Proving Temple's hypothesis for ¹A₁g, ³A₁g and ³Eu in BeH₄⁶⁺ (centred square, R = 2.5 bohr)

Two electrons move in the continuum around fixed nuclei: H(1), H(2), H(3) and H(4) go round a square, at a distance R from Be at its centre, where R = 2.5. In atomic units Ĥ = h₁ + h₂ + 1/r₁₂, with h = −∇²/2 − 4/r_Be − 1/r_H(1) − 1/r_H(2) − 1/r_H(3) − 1/r_H(4). Energies omit the nuclear repulsion, 4·4/2.5 + 4·1/3.536 + 2·1/5 ≈ 7.931. The point group is D4h, with Be at (0, 0, 0) and H(1) at (2.50, 0, 0) and the others placed by symmetry. In each of the sectors ¹A₁g (totally symmetric), ³A₁g and ³Eu (transforming like x), the levels are E₀ ≤ E₁ ≤ …, with each multiplet counted once. How much repulsion must a bound on E₁ keep for Temple's inequality to bound E₀?

Bounds are rounded outwards (lower ones and ρ down, upper ones up). Gaps and widths come from the printed numbers, and the gaps are rounded up.

For a normalized ψ of K symmetrized correlated Gaussians, λ = ⟨Ĥ⟩ is an upper bound and r = (Ĥ − λ)ψ is the residual. If λ < ρ ≤ E₁, then (Ĥ − E₀)(Ĥ − ρ) ≥ 0, which gives Temple's E₀ ≥ λ − ‖r‖²/(ρ − λ). Even with half its kinetic energy, h is certified to stay above −21. So with T the electrons' kinetic energy and any s > 0, Ĥ + c ≥ (T + s)/2 for c = 42 + s/2. Dividing the product by Ĥ + c discounts the residual's short wavelengths, and gives the weighted bound E₀ ≥ λ − μ(ρ + c)/(ρ − λ) for a certified μ ≥ 2⟨r|(T + s)⁻¹|r⟩. Both norms are rounded up far enough to cover the rounding of λ.

The states of h below −1.44 are counted by the eigenvalues above 1 of its Birman–Schwinger kernel. Expanding that in 1925 Sturmians, with a bound on the rest, shows that eigenvalue number 30 is at most 0.982, so there are only 29: 6×a₁g + 5×eu + 3×a₂u + 2×b₁g + 2×b₂g + 2×eg + b₂u + b₁u. Gaussian orbitals |i⟩ approximate those, and 2×a₂u + 3×a₁g + 2×eu + b₁g + b₂g + eg more, marked °, allow for correlation. Bounds on their residuals prove h ≥ Σ eᵢ|i⟩⟨i| − 1.44(1 − P), where P projects on all 42. These are the main ones used below, with their radius about the centre of charge, their mean inverse distance from each kind of centre (which shows where they sit) and their e:

orbital | √⟨r²⟩ | ⟨1/r_Be⟩ | ⟨1/r_H(1)⟩ | e
1a₁g | 0.433 | 4.00 | 0.40 | −9.602
1eu | 1.42 | 0.97 | 0.42 | −3.658
2a₁g | 1.64 | 0.98 | 0.42 | −3.626
2eu | 2.5 | 0.58 | 0.50 | −2.537
3a₁g | 2.5 | 0.61 | 0.47 | −2.532
4a₁g | 2.6 | 0.55 | 0.33 | −2.117
3eu | 2.9 | 0.41 | 0.39 | −1.921
5a₁g | 3.2 | 0.41 | 0.37 | −1.537
5eu | 4.1 | 0.38 | 0.29 | −1.502
6a₁g | 4.1 | 0.34 | 0.30 | −1.497
7a₁g° | 2.5 | 0.84 | 0.57 | −1.187
6eu° | 2.7 | 0.52 | 0.70 | −0.765
8a₁g° | 2.0 | 1.05 | 0.41 | −0.403
7eu° | 1.9 | 1.91 | 0.43 | 0.046
9a₁g° | 1.8 | 4.09 | 0.48 | 0.558

Without repulsion a configuration has its bare energy, the sum of its e. A state with an electron outside P is only known to lie above −9.602 − 1.44 = −11.042, a ceiling on every bound from these orbitals. Bazley's projection restores part of the repulsion: by Cauchy–Schwarz, 1/r₁₂ is at least the operator that is (Q r₁₂ Q)⁻¹ on a set Q of configurations and 0 elsewhere, so that replacement lowers every level. A bound is set either by an eigenvalue of the matrix inside Q or by something left outside. Q starts from the lowest two configurations. Each later step adds the lowest one outside if that holds the bound down, and otherwise the one that gains most at that step. The first few give a certificate: with their bare energies D on a diagonal and a rounded matrix M ≥ Q r₁₂ Q, completing squares in D + M⁻¹ − x leaves as many negative ones as there are eigenvalues below x. That is done with the exact M⁻¹ and shown rounded, without terms under 0.0005, and rounding M and x can leave it a little below the table's row for the same configurations. The conclusions use each table's last row, and not these short certificates. Each table also shows how far below λ the two bounds on E₀ fall with that ρ, rounded up.

¹A₁g has 9·10/2 (a₁g⊗a₁g) + 7·8/2 (eu⊗eu) + 5·6/2 (a₂u⊗a₂u) + 3·4/2 (b₁g⊗b₁g) + 3·4/2 (b₂g⊗b₂g) + 3·4/2 (eg⊗eg) + 1·2/2 (b₂u⊗b₂u) + 1·2/2 (b₁u⊗b₁u) = 108 configurations. With K = 128 (130 s), λ = −16.85570093, ‖r‖² = 0.908, s = 10, c = 47 and μ = 3.80×10⁻⁷.

added to Q | its bare energy | ρ set by | ρ | ρ − λ | Temple gap | weighted gap
nothing |  | 1a₁g 2a₁g | −13.228 | 3.62770093 | 0.251 | 0.00000354
(1a₁g)² | −9.602 − 9.602 = −19.204 | 1a₁g 2a₁g | −13.228 | 3.62770093 | 0.251 | 0.00000354
1a₁g 2a₁g | −9.602 − 3.626 = −13.228 | Q's matrix | −12.563 | 4.29270093 | 0.212 | 0.00000305
1a₁g 3a₁g | −9.602 − 2.532 = −12.134 | Q's matrix | −12.545 | 4.31070093 | 0.211 | 0.00000304
1a₁g 4a₁g | −9.602 − 2.117 = −11.719 | Q's matrix | −12.530 | 4.32570093 | 0.210 | 0.00000303
1a₁g 7a₁g° | −9.602 − 1.187 = −10.789 | Q's matrix | −12.518 | 4.33770093 | 0.210 | 0.00000303
1a₁g 9a₁g° | −9.602 + 0.558 = −9.044 | Q's matrix | −12.495 | 4.36070093 | 0.209 | 0.00000301
all 108 |  | Q's matrix | −12.460 | 4.39570093 | 0.207 | 0.00000299

Dropping the repulsion already gives ρ > λ. For the first three, with x = −12.546:

rows of M | rows of M⁻¹, to four decimals | diagonal of D + M⁻¹ − x
0.548  −0.156  −0.075 | 1.8992  0.2143  0.0976 | −4.7588
−0.156  1.565  −0.401 | 0.2143  0.6925  0.1255 | 0.0105
−0.075  −0.401  2.341 | 0.0976  0.1255  0.4518 | 0.8638

The quadratic form is about −4.759(v₁ − 0.045v₂ − 0.020v₃)² + 0.866(v₃ + 0.150v₂)² + 0.0007v₂². Outside Q nothing is below 1a₁g 4a₁g at −11.719, so E₁ ≥ −12.546, against the table's −12.545.

³A₁g has 9·8/2 (a₁g⊗a₁g) + 7·6/2 (eu⊗eu) + 5·4/2 (a₂u⊗a₂u) + 3·2/2 (b₁g⊗b₁g) + 3·2/2 (b₂g⊗b₂g) + 3·2/2 (eg⊗eg) = 76 configurations. With K = 128 (110 s), λ = −12.532111, ‖r‖² = 1.13, s = 10, c = 47 and μ = 2.72×10⁻⁶.

added to Q | its bare energy | ρ set by | ρ | ρ − λ | Temple gap | weighted gap
nothing |  | 1a₁g 3a₁g | −12.134 | 0.398111 | 2.84 | 0.000239
1a₁g 2a₁g | −9.602 − 3.626 = −13.228 | 1a₁g 3a₁g | −12.134 | 0.398111 | 2.84 | 0.000239
1a₁g 3a₁g | −9.602 − 2.532 = −12.134 | 1a₁g 4a₁g | −11.719 | 0.813111 | 1.39 | 0.000119
1a₁g 4a₁g | −9.602 − 2.117 = −11.719 | Q's matrix | −11.677 | 0.855111 | 1.33 | 0.000113
1a₁g 6a₁g | −9.602 − 1.497 = −11.099 | Q's matrix | −11.667 | 0.865111 | 1.31 | 0.000112
1a₁g 9a₁g° | −9.602 + 0.558 = −9.044 | Q's matrix | −11.657 | 0.875111 | 1.30 | 0.000110
1a₁g 8a₁g° | −9.602 − 0.403 = −10.005 | Q's matrix | −11.651 | 0.881111 | 1.29 | 0.000110
all 76 |  | Q's matrix | −11.632 | 0.900111 | 1.26 | 0.000107

Dropping the repulsion already gives ρ > λ. For the first three, with x = −11.678:

rows of M | rows of M⁻¹, to four decimals | diagonal of D + M⁻¹ − x
1.587  −0.389  −0.328 | 0.6722  0.1043  0.0800 | −0.8778
−0.389  2.348  0.207 | 0.1043  0.4452  −0.0233 | −0.0108
−0.328  0.207  2.487 | 0.0800  −0.0233  0.4146 | 0.3736

The quadratic form is about −0.878(v₁ − 0.119v₂ − 0.091v₃)² + 0.381(v₃ − 0.036v₂)² + 0.0011v₂². Outside Q nothing is below 1a₁g 5a₁g at −11.139, so E₁ ≥ −11.678, against the table's −11.677.

³Eu has 9·7 (a₁g⊗eu) + 7·3 (eu⊗b₁g) + 7·3 (eu⊗b₂g) + 5·3 (a₂u⊗eg) + 3·1 (eg⊗b₂u) + 3·1 (eg⊗b₁u) = 126 configurations. With K = 128 (60 s), λ = −12.459171, ‖r‖² = 1.27, s = 10, c = 47 and μ = 1.09×10⁻⁵.

added to Q | its bare energy | ρ set by | ρ | ρ − λ | Temple gap | weighted gap
nothing |  | 1a₁g 2eu | −12.139 | 0.320171 | 3.97 | 0.001187
1a₁g 1eu | −9.602 − 3.658 = −13.260 | 1a₁g 2eu | −12.139 | 0.320171 | 3.97 | 0.001187
1a₁g 2eu | −9.602 − 2.537 = −12.139 | Q's matrix | −11.669 | 0.790171 | 1.61 | 0.000488
1a₁g 5eu | −9.602 − 1.502 = −11.104 | Q's matrix | −11.650 | 0.809171 | 1.57 | 0.000477
1a₁g 7eu° | −9.602 + 0.046 = −9.556 | Q's matrix | −11.630 | 0.829171 | 1.54 | 0.000465
1a₁g 6eu° | −9.602 − 0.765 = −10.367 | Q's matrix | −11.624 | 0.835171 | 1.53 | 0.000462
1a₁g 3eu | −9.602 − 1.921 = −11.523 | Q's matrix | −11.623 | 0.836171 | 1.52 | 0.000462
all 126 |  | Q's matrix | −11.606 | 0.853171 | 1.49 | 0.000453

Dropping the repulsion already gives ρ > λ. For the first three, with x = −11.651:

rows of M | rows of M⁻¹, to four decimals | diagonal of D + M⁻¹ − x
1.387  −0.472  −0.115 | 0.7814  0.1654  0.0501 | −0.8276
−0.472  2.422  −0.633 | 0.1654  0.4663  0.0810 | −0.0217
−0.115  −0.633  3.880 | 0.0501  0.0810  0.2724 | 0.8194

The quadratic form is about −0.828(v₁ − 0.200v₂ − 0.061v₃)² + 0.822(v₃ + 0.111v₂)² + 0.0013v₂². Outside Q nothing is below 1a₁g 3eu at −11.523, so E₁ ≥ −11.651, against the table's −11.650.

Below, E₀ is enclosed by λ and the smallest gap. Separate Ritz calculations bound E₁ from above. The width of E₀'s enclosure is given relative to the ionization energy (the ion's ground energy, from a separate trial function, less this level's upper bound: −9.600 + 16.855 = 7.255 for ¹A₁g, −9.600 + 12.532 = 2.932 for ³A₁g, −9.600 + 12.459 = 2.859 for ³Eu).

sector | leading configurations of E₀ → E₁ (uncertified) | E₀ | width | E₁ | E₁ − E₀
¹A₁g | (1a₁g)² (98%) → 1a₁g 2a₁g (90%) | [−16.85570392, −16.85570093] | 0.000041% | [−12.46, −12.419] | [4.395, 4.437]
³A₁g | 1a₁g 2a₁g (96%) → 1a₁g 3a₁g (95%) | [−12.532218, −12.532111] | 0.0036% | [−11.632, −11.615] | [0.900, 0.918]
³Eu | 1a₁g 1eu (93%) → 1a₁g 2eu (90%) | [−12.459624, −12.459171] | 0.016% | [−11.606, −11.585] | [0.853, 0.875]

The second Ritz value of ψ's Gaussians, −12.360 in ¹A₁g and −11.605 in ³A₁g, is above E₁ and would be a false ρ. The lowest triplet is ³A₁g, as the same methods give ³Eu ≥ −12.459624, ³A₂u ≥ −12.257, ³B₁g ≥ −11.929 and at least −11.511 in every other sector.